Error bounds on the kinetic energy of AlBr

AlBr has a bond of 2.34 Å, with z pointing from Al to Br. Ĥ is the Coulomb Hamiltonian of 10 electrons (38 more are frozen) in 8 orbitals: 10σ² 11σ² 5π⁴ 12σ² of Hartree–Fock (RHF) in cc-pVTZ, and the 3 virtual combinations closest to the STO-3G space. Its rounded integrals define a finite-basis problem, not the continuum one. Energies are in mEh, with totals counted from E(RHF) = −2814.453 Eh. The Fock levels are 10σ −984 (95% on Br), 11σ −510 (63% on Br), 5π −415 (97% on Br), 12σ −329 (77% on Al), 6π 234 (97% on Al) and 13σ 376 (80% on Al). Percentages are uncertified weights of orbitals on atoms and, below, of vectors in excitations i → a of the RHF determinant (only the largest are listed).

ψ is the lowest of 328 ¹A₁ states (in C₂v), and A is the kinetic energy, ½Σp² over the 10 active electrons (in Eh). Operators are projected on these states. Atomic orbitals are the valence STO-3G functions, projected on the active orbitals and Löwdin-orthogonalized. Enclose ⟨A⟩ in ψ from the means E, a and standard deviations σ, Δ of Ĥ, A in trial states φ: the normalized Møller–Plesset wavefunctions through a given order. A sharp floor under the second level may be used. Bounds are rounded outwards. Widths are taken from the printed bounds; other table entries, intermediate steps and diagnostics use unrounded values.

As an exception, ratios quoted in the text come from the printed numbers. Bounds on sin θ and the margin after ± are rounded up, and the worst-case cos θ down.

The one-electron matrix of A has the rounded eigenvalues 0.932, 1.858, 1.93 (×2), 2.614 (×2), 3.205, 3.711. Filling the unrounded ones from either end with 5 pairs gives A₋ = 18.52 ≤ A ≤ A₊ = 28.15. Shell by shell, RHF gives 2×3.394 (10σ) + 2×2.023 (11σ) + 4×2.272 (5π) + 2×1.342 (12σ) ≈ 22.6. The determinant's Δ² = 4×0.342² (5π → 6π) + 2×0.462² (12σ → 13σ) + 2×0.408² (11σ → 13σ) + 2×0.397² (10σ → 13σ) ≈ 1.24², and its σ² = 152² is 24% 12σ² → 6π², 20% 11σ 12σ → 6π² and 13% 11σ² → 13σ². The second ¹A₁ level (92% 5π → 6π), rounded down, is β = 376. A verified Cholesky factorization of Ĥ − β plus a rank-one term proves that only ψ lies below it (this step needs the whole matrix, and is not timed below).

Write ψ = φ cos θ + χ sin θ, with χ ⊥ φ. Any admixture of levels above β adds to the spread of φ's energy, so (Temple, Eckart) tan θ ≤ σ/(β − E), which for order 1 is 54.04/(376 + 21.1): at worst, sin θ = 0.1349 and cos θ = 0.9908. If B ⪰ 0 has mean b in φ, Cauchy–Schwarz gives ⟨B⟩ ≥ ⟨ψ|B|φ⟩²/b ≥ (b cos θ − Δ sin θ)²/b for a positive bracket (Weinhold). Here a = 22.631 and Δ = 1.194. For B = A − 18.52 the bracket is 4.111×0.9908 − 1.194×0.1349 = 3.912, so ⟨A⟩ ≥ 18.52 + 3.912²/4.111 ≈ 22.24. For B = 28.15 − A the bracket is 5.519×0.9908 − 1.194×0.1349 = 5.307, so ⟨A⟩ ≤ 28.15 − 5.307²/5.519 ≈ 23.05. Without Δ, the bound a ± (A₊ − A₋) sin θ = 22.631 ± 1.30 is 3.2 times as wide.

The same steps for each trial state, with the milliseconds taken to find it, give:
φ | dimension | ms | E | σ | a | Δ | sin θ ≤ | lower | upper
RHF | 1 | <0.1 | 0.0 | 152 | 22.604 | 1.24 | 0.376 | 21.21 | 24.21
order 1 | 44 | 0.1 | −21.1 | 54.0 | 22.631 | 1.19 | 0.135 | 22.24 | 23.05
order 2 | 251 | 0.2 | −23.8 | 22.2 | 22.630 | 1.21 | 0.0554 | 22.48 | 22.78
order 3 | 328 | 0.3 | −24.2 | 11.7 | 22.639 | 1.21 | 0.0293 | 22.56 | 22.72
order 4 | 328 | 0.3 | −24.2 | 8.44 | 22.640 | 1.22 | 0.0211 | 22.58 | 22.70
order 6 | 328 | 0.4 | −24.2 | 7.00 | 22.642 | 1.22 | 0.0175 | 22.598 | 22.687
order 8 | 328 | 0.5 | −24.2 | 6.70 | 22.642 | 1.22 | 0.0168 | 22.600 | 22.685

Every interval contains the RHF value, 22.6035, so the direction of the correlation shift is not decided. The width at order 8 is 2.2 times 0.0387, the distance from RHF's 22.6035 to the uncertified true 22.6422.

Diagonalization (uncertified) gives E₀ = −24.25 and ⟨A⟩ = 22.6422, and locates the slack. For some of the trial states, the table compares the bound on sin θ that an exact E₀ would allow with the true value, and then shows what the error χ is made of and how much it changes ⟨A⟩:
φ | E − E₀ | Eckart's √((E − E₀)/(β − E₀)) | true sin θ | χ | cosine of χ and (A − a)φ | linear term, sin 2θ ⟨χ, Aφ⟩ | ⟨A⟩ − a
order 1 | 3.1 | 0.089 | 0.063 | 80% doubles | 0.012 | 0.0017 | 0.011
order 2 | 0.45 | 0.034 | 0.024 | 79% doubles | 0.20 | 0.011 | 0.013
order 3 | 0.075 | 0.014 | 0.0089 | 62% doubles | 0.15 | 0.0032 | 0.0034
order 4 | 0.020 | 0.0071 | 0.0034 | 57% doubles | 0.26 | 0.0021 | 0.0022
order 6 | 0.0084 | 0.0046 | 0.0013 | 36% quadruples | 0.11 | 0.00033 | 0.00033

At order 2, the bound on sin θ is 2.3 times the truth: it allows for an error only 400 above E₀, while the root-mean-square excitation is 938. For order 2, (A − a)φ is 89% singles and χ mainly doubles, and taking the two as parallel overstates the linear term 5.0-fold.

With order 8's sin θ ≤ 0.0168, other observables are bounded too:
observable | range | RHF | a | Δ | lower | upper
quadrupole moment Θ_zz, ½Σq(3z² − r²) over all charges q, about the centre of nuclear charge (in ea₀²) | [−56.4, 22.7] | −1.88 | −1.44 | 10.1 | −1.80 | −1.09
valence population of Al, the number of electrons in its atomic orbitals | [2, 8] | 2.531 | 2.554 | 0.632 | 2.533 | 2.578

Varying Al–Br, with new orbitals, order 8 gives:
Al–Br | β − E | σ | sin θ ≤ | range | a | Δ | lower | upper
2.00 Å | 451 | 1.09 | 0.00242 | [19.4, 30.3] | 23.421 | 1.28 | 23.414 | 23.428
2.34 Å | 400 | 6.70 | 0.0168 | [18.52, 28.15] | 22.642 | 1.22 | 22.600 | 22.685
2.70 Å | 358 | 22.1 | 0.0617 | [18.28, 27.12] | 22.36 | 1.07 | 22.20 | 22.51
3.20 Å | 314 | 51.4 | 0.162 | [18.43, 26.25] | 22.27 | 0.866 | 21.90 | 22.65
3.70 Å | 280 | 73.9 | 0.255 | [18.71, 25.71] | 22.30 | 0.709 | 21.72 | 22.86

So ⟨A⟩ falls at each step up to 2.70 Å.